Is there a gap in a chain that penalizes one entangled pair state?

Each site of an infinite chain has the states |0⟩, |1⟩, |2⟩, |3⟩, and H = Σhᵢ, where hᵢ acts on 2 consecutive sites as P₁, the projector on
P₁: |03⟩ + |10⟩ − |22⟩ + |31⟩
Bound Δ, the infimum of the positive spectrum over all finite defects and domain walls between zero-energy states.

All bounds are rounded outwards (lower ones down, upper ones up). The percentage after “at least” comes from the printed bounds, and is rounded down.

Up to period 3, the repeating patterns on which no term acts are 0, 1, 3, 02, 12, 23, 002, 012, 013, 023, 112, 132 and 233.

Upper bounds. H maps a finite defect in such patterns only to other shapes and positions of it, and any positive level among these is at least Δ (z is the Bloch phase per step, tried at ±1). A search of hundreds of defects for low levels gave this example:
- …000 3 111…, …000 10 111… and …000 22 111… form a closed class, which travels in steps of 1. On it 4H = [[2+z+z⁻¹,1+z⁻¹,−1−z⁻¹], [1+z,1,−1], [−1−z,−1,1]]. At z = −1 there are 2 zero modes, and the next level is 1/2.

On 3 sites, h₁+h₂ splits the strings on which it acts into connected classes:
003 010 022 031 101 221 311 (and 3 more with this spectrum): [[1,1,−1,1,0,0,0], [1,1,−1,1,0,0,0], [−1,−1,1,−1,0,0,0], [1,1,−1,2,1,−1,1], [0,0,0,1,1,−1,1], [0,0,0,−1,−1,1,−1], [0,0,0,1,1,−1,1]]/4, eigenvalues 0 (×5), 3/4, 5/4

Lower bounds. Let εₘ be the least nonzero level of m consecutive terms with open ends. Terms more than 1 apart commute, so their products are ≥ 0, and ‖h‖ ≤ 1. Squaring the block and adding its translates, as Knabe did, then gives Δ ≥ (mεₘ − 1)/(m − 1). A semidefinite program also finds a γ for which H² − γH splits into positive m-term pieces and positive distant products, so Δ ≥ γ.
m | largest matrix | εₘ ≥ | in the class of | Knabe | unknowns in the program | γ | seconds
2 | 7 | 3/4 | 003 | 1/2 | 1 | 0.500000 | 0.01
3 | 28 | 0.6464 | 0003 | 0.4696 | – | not run | 0.01
4 | 58 | 0.5954 | 00003 | 0.460 | – | not run | 0.05
5 | 232 | 0.5669 | 000003 | 0.458 | – | not run | 0.2

A short certificate, checked exactly, is M = {h₁,h₂} + (1/4)h₁ + (1/4)h₂ ≥ 0, with h² = h. The anticommutators have total weight 1 at distance 1, as in H², and farther terms commute and have products ≥ 0. So the translates of M add up to at most H² − (1/2)H, and Δ ≥ 1/2. On each class of connected states on which a term acts, M is
003 010 022 031 101 221 311 (and 3 more with this spectrum): eigenvalues 0 (×6), 5/8

The certificate meets the defect's level, so Δ = 1/2 exactly. The level ε₅ exceeds Δ by at least 13%.